Bounds on the spin states of ions of spin 1 and 3/2 joined by a ligand at 100°

The cluster has seven orbitals and nine electrons, with model parameters in eV:
- ion A: orbitals d₁ and d₂ at ε = 0; U = 3, J = 0.5
- ligand L: orbitals x and y at ε = −6; U = 4, J = 1.2
- ion B: orbitals d₁, d₂ and d₃ at ε = −2; U = 3, J = 0.5
Each atom has Σ εᵢnᵢ + U Σ nᵢ↑nᵢ↓, plus Kanamori's (U − 5J/2)nᵢnⱼ − 2J Sᵢ·Sⱼ + J(c†ᵢ↑c†ᵢ↓cⱼ↓cⱼ↑ + h.c.) for each pair of its orbitals. The hopping −t Σσ (c†ᵢσ cⱼσ + h.c.) has t = 0.46 for A(d₁)–L(x); t = −0.46 for B(d₁)–L(x); t = 0.39 for A(d₁)–L(y) and B(d₁)–L(y); t = −0.1 for A(d₁)–B(d₁).

E(S) is this finite model's lowest energy with total spin S, measured from −12 eV, the rounded minimum without hopping. Which spin is lowest, and how much of the Hilbert space does a proof need?

Bounds are rounded outwards (lower ones down, upper ones up, after a tiny safety margin that can shift even round values). Unless stated otherwise, differences and percentages come from the printed numbers.

Write n(s) for an atom with n electrons and spin s. The atomic multiplets used below are
- A: 1(1/2) at 0; 2(1) at 1.5; 2(0) at 2.5; 3(1/2) at 6.5
- L: 2(1) at −11.6; 2(0) at −9.2 and −6.8; 3(1/2) at −12; 4(0) at −12
- B: 2(1) at −2.5; 3(3/2) at −1.5; 3(1/2) at 0; 4(1) at 3.5; 4(0) at 4.5

Sort the states of spin S into classes by the multiplet on each atom. If a state's parts have lengths xₖ, then ⟨H⟩ ≥ Σ fₖxₖ² − 2Σ τₖₗxₖxₗ, where fₖ is class k's atomic energy and τₖₗ, for l < k, is the norm of the hopping between two classes. So this comparison matrix's lowest eigenvalue bounds E(S) from below. H also conserves the parity of the electron count in each of {A(d₁), L(x), L(y), B(d₁)}, A(d₂), B(d₂) and B(d₃), so each parity sector can have its own matrix, and E(S) is at least the least of their bounds. Numerically a lowest state lies in (even, odd, odd, odd) for S = 1/2, 3/2 and 5/2. There the matrix has 19 classes for S = 1/2, 14 classes for S = 3/2 and four classes for S = 5/2, of which the table lists the main ones.

class | A L B | f | τ to earlier rows, S = 1/2 | τ to earlier rows, S = 3/2 | τ to earlier rows, S = 5/2 | x² at the bound, S = 1/2 | true weight
1 | 2(1) 4(0) 3(3/2) | 0 | – | – | – | 0.956 | 0.971
2 | 2(0) 4(0) 3(3/2) | 1 | no such state | – | no such state | – | –
3 | 2(1) 4(0) 3(1/2) | 1.5 | – | – | no such state | 0.003 | <10⁻⁵
4 | 2(0) 4(0) 3(1/2) | 2.5 | – | no such state | no such state | 0.00008 | <10⁻⁵
5 | 1(1/2) 4(0) 4(1) | 3.5 | 0.115 to 1, 0.0408 to 3, 0.0707 to 4 | 0.0913 to 1, 0.0707 to 2, 0.0817 to 3 | no such state | 0.004 | 0.0008
6 | 3(1/2) 4(0) 2(1) | 4 | 0.115 to 1, 0.0408 to 3, 0.0707 to 4 | 0.0913 to 1, 0.0707 to 2, 0.0817 to 3 | no such state | 0.002 | 0.0006
7 | 2(1) 3(1/2) 4(1) | 5 | 0.603 to 1, 0.603 to 3, 0.739 to 5 | 0.603 to 1, 0.603 to 3, 0.739 to 5 | 0.603 to 1 | 0.018 | 0.013
8 | 3(1/2) 3(1/2) 3(3/2) | 5 | 0.603 to 1, 0.696 to 6, 0.0577 to 7 | 0.603 to 1, 0.603 to 2, 0.696 to 6, 0.100 to 7 | 0.603 to 1, 0.100 to 7 | 0.016 | 0.014
9 | 2(0) 3(1/2) 4(1) | 6 | 0.603 to 4, 0.426 to 5, 0.0817 to 8 | 0.603 to 2, 0.426 to 5, 0.0817 to 8 | no such state | 0.00008 | 0.00001
10 | 2(1) 3(1/2) 4(0) | 6 | 0.603 to 3 | 0.603 to 3 | no such state | 0.00004 | <10⁻⁵
11 | 3(1/2) 3(1/2) 3(1/2) | 6.5 | 0.603 to 3, 0.603 to 4, 0.492 to 6, 0.100 to 7, 0.0577 to 9, 0.100 to 10 | 0.603 to 3, 0.492 to 6, 0.0817 to 7, 0.0577 to 9, 0.100 to 10 | no such state | 0.0002 | 0.00001
12 | 3(1/2) 2(1) 4(1) | 10.4 | 0.603 to 7, 0.348 to 8, 0.522 to 9, 0.603 to 11 | 0.603 to 7, 0.603 to 8, 0.522 to 9, 0.492 to 11 | 0.603 to 7, 0.603 to 8 | 0.0002 | 0.00006
13 | 3(1/2) 2(0) 4(1) | 12.8 | 0.522 to 7, 0.492 to 8, 0.302 to 9, 0.348 to 11 | 0.522 to 7, 0.492 to 8, 0.302 to 9, 0.348 to 11 | no such state | 0.0001 | 0.00008
14 | 3(1/2) 2(0) 4(1) | 15.2 | 0.522 to 7, 0.492 to 8, 0.302 to 9, 0.348 to 11 | 0.522 to 7, 0.492 to 8, 0.302 to 9, 0.348 to 11 | no such state | 0.00008 | <10⁻⁵
the rest | … | … | … | … | … | 0.00003 | <0.0001

With their entries unrounded, the whole matrices' lowest eigenvalues are at least −0.1733, −0.1783 and −0.1462. Next, keep all states below a cut in f. Alone they give an upper bound. Keeping their coupling to the rest, whose own block is replaced by floors from its comparison matrix, gives a lower bound. For S = 1/2 the cuts keep 1, 19, 81, 215 and 381 of 490 states. The last row is a verified diagonalization, and the others took 1.3 s in all.

method | E(1/2) | E(3/2) | E(5/2)
classes by charge alone | ≥ −0.3351 | ≥ −0.3347 | ≥ −0.1471
classes by multiplet | ≥ −0.1800 | ≥ −0.1902 | ≥ −0.1471
classes by multiplet and parity | ≥ −0.1733 | ≥ −0.1783 | ≥ −0.1462
cut at 1 eV | [−0.174, 0.001] | [−0.179, 0.001] | [−0.147, 0.001]
cut at 3 eV | [−0.174, 0.001] | [−0.179, 0.001] | [−0.147, 0.001]
cut at 6 eV | [−0.1505, −0.1467] | [−0.1485, −0.1449] | [−0.1438, −0.1419]
cut at 10 eV | [−0.1486, −0.1469] | [−0.1468, −0.1450] | [−0.1438, −0.1419]
cut at 16 eV | [−0.1486, −0.1485] | [−0.1468, −0.1467] | [−0.1438, −0.1437]
all states | [−0.14856, −0.14855] | [−0.14678, −0.14677] | [−0.14379, −0.14378]

For S = 1/2 the multiplet bound in the sector shown misses the last row's upper end by 0.02475 eV, or 17% of |E(1/2)|, which measures the gain from hopping. Making the true state's couplings between classes all negative accounts for 10% of the unrounded slack; that part is interference around loops of classes. The ground state is a doublet, and the quartet is 1.77 to 1.79 meV higher. Given its upper bound, the rows down to the cut at 6 eV already exclude the other spins shown. Comparing the bounds by multiplet and parity with each other would wrongly favour S = 3/2. Successive intervals from S = 1/2 are in the ratio 1 : 1.68, where a Heisenberg coupling gives 1 : 5/3 and pure double exchange gives equal ones.

With every hopping scaled, the bound by multiplet and parity and a numerical eigenvector give these brackets.

factor | E(1/2) | E(3/2) | E(5/2) | width/|E(1/2)|
0.25 | [−0.00977, −0.00950] | [−0.00961, −0.00934] | [−0.00913, −0.00909] | 2.8%
0.5 | [−0.0402, −0.0377] | [−0.0399, −0.0372] | [−0.03660, −0.03629] | 6.6%
1.5 | [−0.433, −0.326] | [−0.467, −0.323] | [−0.3259, −0.3182] | 33%
2 | [−0.878, −0.564] | [−0.956, −0.560] | [−0.570, −0.553] | 56%